The one-dimensional soft-Coulomb model of H₃

Three electrons on a continuous line repel by w(r) = 1/√(r² + 2.25), in atomic units. Fixed nuclei of charges 1, 1 and 1 at x = −2.75, 0.25 and 2.75 attract each with v(x) = −1/√((x + 2.75)² + 2.25) − 1/√((x − 0.25)² + 2.25) − 1/√((x − 2.75)² + 2.25). E is the lowest doublet, and E′ the second doublet. Nuclear repulsion is not included.

Bounds, including those on v, orbital energies and Onsager's cost, are rounded outwards (lower ones down, upper ones up). Gaps and the percentage recovered come from the printed numbers.

Cutting the line at ±17 with Neumann conditions can only lower E, and v ≥ −0.180 outside. With one, two or three electrons out there, their repulsion dropped and the rest bounded as below, the energy is at least −1.945 − 0.180 = −2.125, −1.178 − 2 × 0.180 = −1.538 or −3 × 0.180 = −0.540. So a lower bound for |x| < 17 holds on the whole line, up to −2.125.

At the nuclei, v(−2.75) = −2/3 − 1/√11.25 − 1/√32.5 = −1.140, v(0.25) = −1/√11.25 − 2/3 − 1/√8.5 = −1.308 and v(2.75) = −1/√32.5 − 1/√8.5 − 2/3 = −1.185. Inside the cuts, orbitals 1 to 5 have energies of at least −1.178, −0.970, −0.759, −0.544, −0.408. Dropping w gives E ≥ −2 × 1.178 − 0.970 = −3.326.

Onsager: w is positive definite, so the three electrons with countercharges 0.8, 0.9 and 0.8 at −2.75, 0.25 and 2.75 have energy ≥ 0, self-terms included. In place of their repulsion, v becomes −0.2/√((x + 2.75)² + 2.25) − 0.1/√((x − 0.25)² + 2.25) − 0.2/√((x − 2.75)² + 2.25), at a cost of ½(3 + 0.8² + 0.9² + 0.8²)w(0) + 0.72w(2.5) + 0.72w(3) + 0.64w(5.5) ≤ 2.271. The new levels inside the cuts give E ≥ −2 × 0.166 − 0.096 − 2.271 = −2.699, recovering 61% of w's effect (about 1.02).

A preliminary trial state gives E ≤ −2.3. Bazley's inequality w ≥ P[P(w + c)⁻¹P]⁻¹P − c holds for any projection P and shift c > 0. If P keeps the orbital products with energy under the cutoff −2.3 + 3c, all others stay at or above −2.3, and a finite matrix gives the bound. Projected singly, the pairs in the orbitals (1,1,2), even or odd under exchange, would trade means for harmonic means:
pair | number | ⟨w⟩ | 1/⟨1/(w + 0.15)⟩ − 0.15
(1,1) even | 1 | 0.466 | 0.426
(1,2) odd | 1.5 | 0.377 − 0.085 ≈ 0.292 | 0.270
(1,2) even | 0.5 | 0.377 + 0.085 ≈ 0.462 | 0.421
First order is about −3.326 + 0.466 + 1.5 × 0.292 + 0.5 × 0.462 ≈ −2.191. The cutoff −1.85 keeps 101 doublets and gives −2.309. The best trial state's main configurations in the first eight orbitals have these uncertified weights.
orbitals | energy | in that matrix's lowest state | in the best trial state
(1,1,2) | −2 × 1.178 − 0.970 = −3.326 | 0.7416 | 0.7375
(1,2,3) | −1.178 − 0.970 − 0.759 = −2.907 | 0.1464 | 0.1481
(1,1,4) | −2 × 1.178 − 0.544 = −2.900 | 0.0789 | 0.0799
(1,1,3) | −2 × 1.178 − 0.759 = −3.115 | 0.0145 | 0.0143
(1,3,4) | −1.178 − 0.759 − 0.544 = −2.481 | 0.0063 | 0.0066
(2,3,3) | −0.970 − 2 × 0.759 = −2.488 | 0.0026 | 0.0028
(1,2,5) | −1.178 − 0.970 − 0.408 = −2.556 | 0.0022 | 0.0022
all others | – | 0.0075 | 0.0086

Rayleigh–Ritz with walls at ±17 gives upper bounds, and gaps are relative to w's effect, 1.02.
c | cutoff | Neumann states | lower | upper | gap | time
0.15 | −1.85 | 101 | −2.3089 | −2.3068 | 0.21% | 50 ms
0.3 | −1.4 | 261 | −2.30813 | −2.30746 | 0.066% | 70 ms
0.7 | −0.2 | 1276 | −2.307739 | −2.307639 | 0.0098% | 0.77 s
With fewer states, Neumann cuts at ±4 give −2.440 inside but only −3.007 outside, and walls there give −2.017. Neumann cuts at ±8 give −2.310 inside but only −2.347 outside, and walls there give −2.305. Altogether −2.307739 ≤ E ≤ −2.307639.

The same method encloses the other state.
state | bound without w (inside the cuts) | main orbitals and weight | lower | upper | minus E
second doublet | −3.118 | (1,2,2), 53% | −2.20587 | −2.20573 | [0.101769, 0.102009]

Moving the three nuclei gives:
spacings | nuclear repulsion | that plus E | E′ − E
2, 1.5 | w(1.5) + w(2) + w(3.5) = 1.1340 | [−1.44845, −1.44798] | [0.15521, 0.15619]
2.5, 2 | w(2) + w(2.5) + w(4.5) = 0.9538 | [−1.48474, −1.48441] | [0.13274, 0.13351]
3, 2.5 | w(2.5) + w(3) + w(5.5) = 0.8165512 | [−1.491188, −1.491087] | [0.101769, 0.102009]
3.5, 3 | w(3) + w(3.5) + w(6.5) = 0.7107 | [−1.48275, −1.48229] | [0.07385, 0.07498]
4.5, 4 | w(4) + w(4.5) + w(8.5) = 0.5608 | [−1.45379, −1.45360] | [0.03423, 0.03473]
So along this path the total has a local minimum between (2.5, 2) and (3.5, 3).